Free energy of the spin-½ Heisenberg model in a field on the edge-decorated diamond lattice with two types of bond at T = 5

The infinite edge-decorated diamond lattice has sites A to F in each cell (x,y,z). With a bare letter meaning cell 0, the bonds of type 1 are the translates of A–B, A–F(0,0,−1), B–C, B–D, C–F(0,−1,0) and D–F; those of type 2 are the translates of B–E(−1,0,0) and E–F. Each site has Pauli matrices σ = (X, Y, Z), and H is the sum of −σᵢ·σⱼ over bonds of type 1, (1/2) σᵢ·σⱼ over bonds of type 2 and −Zᵢ over sites. Bound f = −T ln tr e^(−H/T) per site.

Bounds are rounded outwards (lower ones down, upper ones up). Gaps and their scale Δ come from the printed numbers, and Δ is rounded up.

Cover the lattice with copies of a tile of N sites. The product of their Gibbs states gives Nf ≤ −T ln tr e^(−H_tile/T) + ⟨cut bonds⟩ (Gibbs–Bogoliubov). For a lower bound, put bonds related by H's symmetries in one class, and divide each coupling in the tile by the share of its class that the tiles keep. H is then the mean of that tiling's symmetric images, and as f is concave in H, Nf is at least the scaled tile's free energy.

The tile 1 = A, 2 = B, 3 = C, 4 = D, 5 = E, 6 = F has these levels, with Sᶻ = ΣZᵢ/2.
total spin 0: the characteristic polynomial has the factor 8E³ − 60E² − 26E + 91, and the levels are −1.334, (3 − 2√3)/2, 1.103, (3 + 2√3)/2, 7.730
total spin 1: −3.452, −3.090, −1.761, 0.213, 1/2, 2.617, 3.569, 4.377, 7.526
total spin 2: the characteristic polynomial has the factor 16E⁴ + 32E³ − 424E² − 696E + 961, and the levels are −5.073, −2.671, −3/2, 0.919, 4.825
total spin 3: −7/2
These are without the field, which adds −2 Sᶻ.
With them unrounded, the trace is e^(19/10) + e^(1.81) + e^(3/2) + e^(1.41) + e^(1.33) + … ≈ 91.961, and the cut bonds add −0.0774, so f ≤ −3.7807. Scaling 1–2, 2–3, 2–4, 4–6 by 3/2 and 5–6 by 2 makes the trace e^(2.45) + e^(11/5) + e^(2.05) + e^(9/5) + e^(1.65) + … ≈ 120.22, so f ≥ −3.9912.

These are the bounds from the tiles found to keep the most squared coupling, with times that leave out that search.
N | bonds kept | f ≥ | f ≤ | time
6 | 5 of 8 | −3.9912 | −3.7807 | 0.04 s
12 | 11 of 16 | −3.9612 | −3.8024 | 4 s

Now order the sites by z, then y, then x, then letter. Give each a shield, a few earlier sites, and let h be its bonds to earlier sites plus its field. By strong subadditivity, f is at least the mean over sites of ⟨h⟩ − T[S(site and shield) − S(shield)]. Each term alone is at least −T ln λmax(R), where R is e^(−h/T) traced over the site.
A has the earlier neighbour F(0,0,−1), and R has eigenvalues 2.071, 2.225. Its shield then grows by E(−1,0,0), F(0,−1,0), F(0,1,−1).
B has the earlier neighbours A, E(−1,0,0), and R has eigenvalues 2.077, 2.107, 2.175, 2.366. Its shield then grows by F(0,−1,0), F(0,1,−1).
C has the earlier neighbours B, F(0,−1,0), and R has eigenvalues 2.040, 2.175, 2.331, 2.491.
D has the earlier neighbour B, and R has eigenvalues 2.071, 2.225. Its shield then grows by F(0,1,−1), F(1,−1,0), F(1,0,−1).
E has no earlier neighbour, and R = 2.040. Its shield then grows by D, F(1,−1,0), F(1,0,−1), F(0,1,−1).
F has the earlier neighbours E, D, and R has eigenvalues 2.077, 2.107, 2.175, 2.366. Its shield then grows by F(0,1,−1), F(0,2,−1).
So −(5/6) ln(2.225 × 2.366 × 2.491 × 2.225 × 2.040 × 2.366) gives f ≥ −4.13. The Markov entropy decomposition instead minimizes that mean over density matrices that agree wherever their images under H's symmetries overlap, with shields grown to k sites. Its gap to the best tiling's f ≤ −3.8024 is given relative to Δ = 0.414, the most that the best lower bound lets f lie below −T ln 2.
k | unknown averages | f ≥ | gap/Δ | time
1 | 18 | −3.9006 | 24% | 0.2 s
2 | 38 | −3.8998 | 24% | 0.2 s
3 | 146 | −3.8795 | 19% | 0.3 s
4 | 577 | −3.8795 | 19% | 1 s

These are some uncertified averages in the density matrices that attain those bounds, with a dash where none of them holds the sites.
average | k = 1 | k = 2 | k = 4
⟨XX⟩ on A, B | 0.161 | 0.160 | 0.148
⟨ZZ⟩ on A, B | 0.225 | 0.225 | 0.215
⟨XX⟩ on B, E(−1,0,0) | −0.105 | −0.101 | −0.102
⟨ZZ⟩ on B, E(−1,0,0) | −0.061 | −0.058 | −0.057
⟨Z⟩ on A | 0.270 | 0.270 | 0.274
⟨Z⟩ on B | 0.279 | 0.279 | 0.285
⟨Z⟩ on E | 0.136 | 0.136 | 0.135
⟨ZZ⟩ on A, E(−1,0,0) | 0.004 | 0.019 | 0.021
⟨ZZ⟩ on F(0,0,−1), E(−1,0,0) | – | 0.031 | 0.036

For comparison, the high-temperature series −T ln 2 − (17/8)T⁻¹ + (1/8)T⁻² + (137/64)T⁻³ is no bound. It is set beside the bounds on f here.
T | k = 3 ≥ | tiles ≤ | series
20 | −13.969 | −13.947 | −13.969
10 | −7.143 | −7.100 | −7.141
5 | −3.880 | −3.802 | −3.869
5/2 | −2.503 | −2.386 | −2.426
5/4 | −2.071 | −1.970 | −1.390